Frustrating spins 1 on an elongated square pyramid

All 9 sites have spin s = 1. H = Σ J Sᵢ·Sⱼ over 16 bonds:
J = 2 on 1–5, 2–6, 3–7, 4–8
J = −1 on 1–2, 1–4, 1–9, 2–3, 2–9, 3–4, 3–9, 4–9
J = x on 5–6, 5–8, 6–7, 7–8
As x rises from 0, bound the first point x* at which the ground state's total spin changes.

Bounds are rounded outwards (lower ones down, upper ones up), and the intercepts and slopes of the states' lines are rounded up. Percentages come from the printed bounds.

Write H = A + xB. For x ≤ 0, Lieb–Mattis applies to the sublattices {1,2,3,4,9} and {5,6,7,8}, of spins 5×1 = 5 and 4×1 = 4, so S = 1. Let E be the lowest energy with S = 1, and F that of the other 9 sectors. Certified diagonalization (0.4 s) gives, at x = 0:
S | multiplets | energy ≥ | slope ⟨B⟩ ≤
0 | 232 | −15.582 | 2.654
1 | 603 | −20.045 | 3.004
2 | 750 | −19.005 | 3.212
3 | 672 | −17.546 | 3.327
4 | 468 | −15.684 | 3.309
The 5 sectors left out have energy ≥ −13.408.

Split B into solvable pieces, with S(…) summing spins:
  S(5,7)·S(6,8) ≥ −2×(2 + 1) = −6
So B ≥ −6. By Weyl, F ≥ −19.005 − 6x while E's state at x = 0 gives E ≤ −20.044 + 3.004x, so x* ≥ 1.039/9.004 ≥ 0.115.

E and F are concave, so they lie above their chords and below their states' lines ⟨A⟩ + x⟨B⟩. The spin holds while one of E's lines is under F's chords, and has changed once one of F's lines is under E's chords. A coarse scan first finds the spin changed at x = 1, so start there.
x = 1: E ≥ −17.714 with line −19.038 + 1.326x, and F ≥ −18.839 (S = 3) with line −15.424 − 3.413x.
  −20.044 + 3.004x minus F's chord is −1.039 at 0 and 1.799 at 1, so x* ≥ 1×1.039/2.838 ≥ 0.36.
  −15.424 − 3.413x minus E's chord is 4.621 at 0 and −1.123 at 1, so x* ≤ 1×4.621/5.744 ≤ 0.81.
x = 0.5: E ≥ −18.675 with line −19.881 + 2.415x, and F ≥ −18.13 (S = 2) with line −17.712 − 0.835x.
  [0, 0.5] is safe: at worst, at 0.5, −18.673 < −18.130.
  −19.881 + 2.415x minus F's chord is −0.5435 at 0.5 and 1.373 at 1, so x* ≥ 0.5 + 0.5×0.5435/1.9165 ≥ 0.641.
  −17.712 − 0.835x minus E's chord is 0.5455 at 0.5 and −0.833 at 1, so x* ≤ 0.5 + 0.5×0.5455/1.3785 ≤ 0.698.
x = 0.73: E ≥ −18.166 with line −19.617 + 1.991x, and F ≥ −18.338 (S = 2) with line −17.622 − 0.979x.
  −19.617 + 1.991x minus F's chord is −0.4915 at 0.5 and 0.17443 at 0.73, so x* ≥ 0.5 + 0.23×0.4915/0.66593 ≥ 0.6697.
  −17.622 − 0.979x minus E's chord is 0.5635 at 0.5 and −0.17067 at 0.73, so x* ≤ 0.5 + 0.23×0.5635/0.73417 ≤ 0.6766.
x = 0.675: E ≥ −18.2778 with line −19.697 + 2.1028x, and F ≥ −18.2851 (S = 2) with line −17.6489 − 0.9423x.
  −19.697 + 2.1028x minus F's chord is −0.5156 at 0.5 and 0.00749 at 0.675, so x* ≥ 0.5 + 0.175×0.5156/0.52309 ≥ 0.6724.
  −17.6489 − 0.9423x minus E's chord is 0.55495 at 0.5 and −0.0071525 at 0.675, so x* ≤ 0.5 + 0.175×0.55495/0.5621025 ≤ 0.6728.

So 0.6724 ≤ x* ≤ 0.6728. The width is 0.059% of the lower end, and Weyl's bound reached 17% of that end. To first order in x, S = 0 would cross at (−15.582 + 20.045)/(3.004 − 2.654) ≈ 12.8. Classical spins start to cant near 0.357. Further diagonalization finds a ground state with S = 2 at x = 0.675; S = 3 at x = 1 and 1.5; S = 4 at x = 2 and 3; S = 5 at x = 5 and 10.